Two strictly correlated electrons in a Gaussian cloud with a dome-shaped core

In continuous three-dimensional space, two electrons have a density ρ that is the sum of a part ∝ (1 − r²/4) for r < 2, holding 1, and a part ∝ exp(−r²/9), holding 1. Pairs at distance d repel with w = 1/d. V is the least mean repulsion of any plan, a joint distribution of the two positions with density ρ.

Bounds on the repulsion are rounded outwards (lower ones down, upper ones up). Gaps come from the printed numbers.

The distance is at most r₁ + r₂, with equality on opposite sides of the centre. Its mean is therefore at most ∫rρ ≈ 1·1.25 + 1·3.385 = 4.635, and as w is falling and convex, V ≥ w(∫rρ) ≥ 0.215. Placing the second electron at −r₁ gives V ≤ ∫ρ/(4r) ≤ 0.329. Convexity also makes it best to match small radii with large ones, since swapping partners brings two distances closer together whenever one pair has both larger radii. With N(r) the mean number within r, the optimal plan has N(r₁) = t and N(r₂) = 2 − t, for t uniform in (0, 1). The two radii meet at r = 1.72.

To bound its energy, cut t into K equal slices. Since w is convex, a pair's mean repulsion in a slice is at least w at its mean distance (Jensen), and at most the chord of w there, drawn across all distances that the positions' ranges allow (w at the least, if they are unbounded). For K = 5, with the chords from unrounded radii:
t | inner radius | outer radius | mean distance | repulsion ≥ | ≤
0 to 0.2 | 0 to 0.870 | 4.57 to ∞ | 0.644 + 5.52 | 0.1622 | 0.2189
0.2 to 0.4 | 0.870 to 1.13 | 3.64 to 4.57 | 1.007 + 4.076 | 0.1967 | 0.1995
0.4 to 0.6 | 1.13 to 1.33 | 2.90 to 3.64 | 1.232 + 3.266 | 0.2223 | 0.2249
0.6 to 0.8 | 1.33 to 1.52 | 2.13 to 2.90 | 1.425 + 2.525 | 0.2531 | 0.2570
0.8 to 1 | 1.52 to 1.72 | 1.72 to 2.13 | 1.616 + 1.865 | 0.2872 | 0.2893

Averaging over the slices, with the last upper bound standing for V in gap/V:
K | V ≥ | V ≤ | gap/V | time
1 | 0.215 | 0.582 | 163% | <0.01 s
2 | 0.222 | 0.293 | 32% | <0.01 s
5 | 0.22430 | 0.23792 | 6.1% | 0.01 s
20 | 0.22480 | 0.22638 | 0.70% | 0.03 s
100 | 0.224862 | 0.225025 | 0.072% | 0.3 s
500 | 0.2248681 | 0.2248880 | 0.0088% | 0.5 s

The dual certificate is the Kantorovich potential u, with u′(r) = w′(r + f), where f is the partner's radius, and u(∞) = 0. Then u(r₁) + u(r₂) − w(d) is greatest on the plan, where it equals 0.425, so V = ∫ρu − 0.425. Uncertified values:
r | N(r) | f | w(r + f) | u(r) | u(f)
0.31 | 0.010 | 7.15 | 0.134 | 0.421 | 0.138
0.54 | 0.051 | 5.91 | 0.155 | 0.416 | 0.164
0.78 | 0.147 | 4.91 | 0.176 | 0.409 | 0.191
1 | 0.292 | 4.10 | 0.196 | 0.402 | 0.219
1.2 | 0.467 | 3.38 | 0.218 | 0.393 | 0.250
1.3 | 0.567 | 3.019 | 0.232 | 0.388 | 0.268
1.5 | 0.780 | 2.213 | 0.269 | 0.376 | 0.318
1.6 | 0.885 | 1.87 | 0.288 | 0.368 | 0.345
1.8 | 1.068 | 1.65 | 0.290 | 0.351 | 0.364
2.5 | 1.292 | 1.43 | 0.254 | 0.299 | 0.380
3.6 | 1.590 | 1.14 | 0.211 | 0.240 | 0.396
4.9 | 1.851 | 0.783 | 0.176 | 0.192 | 0.409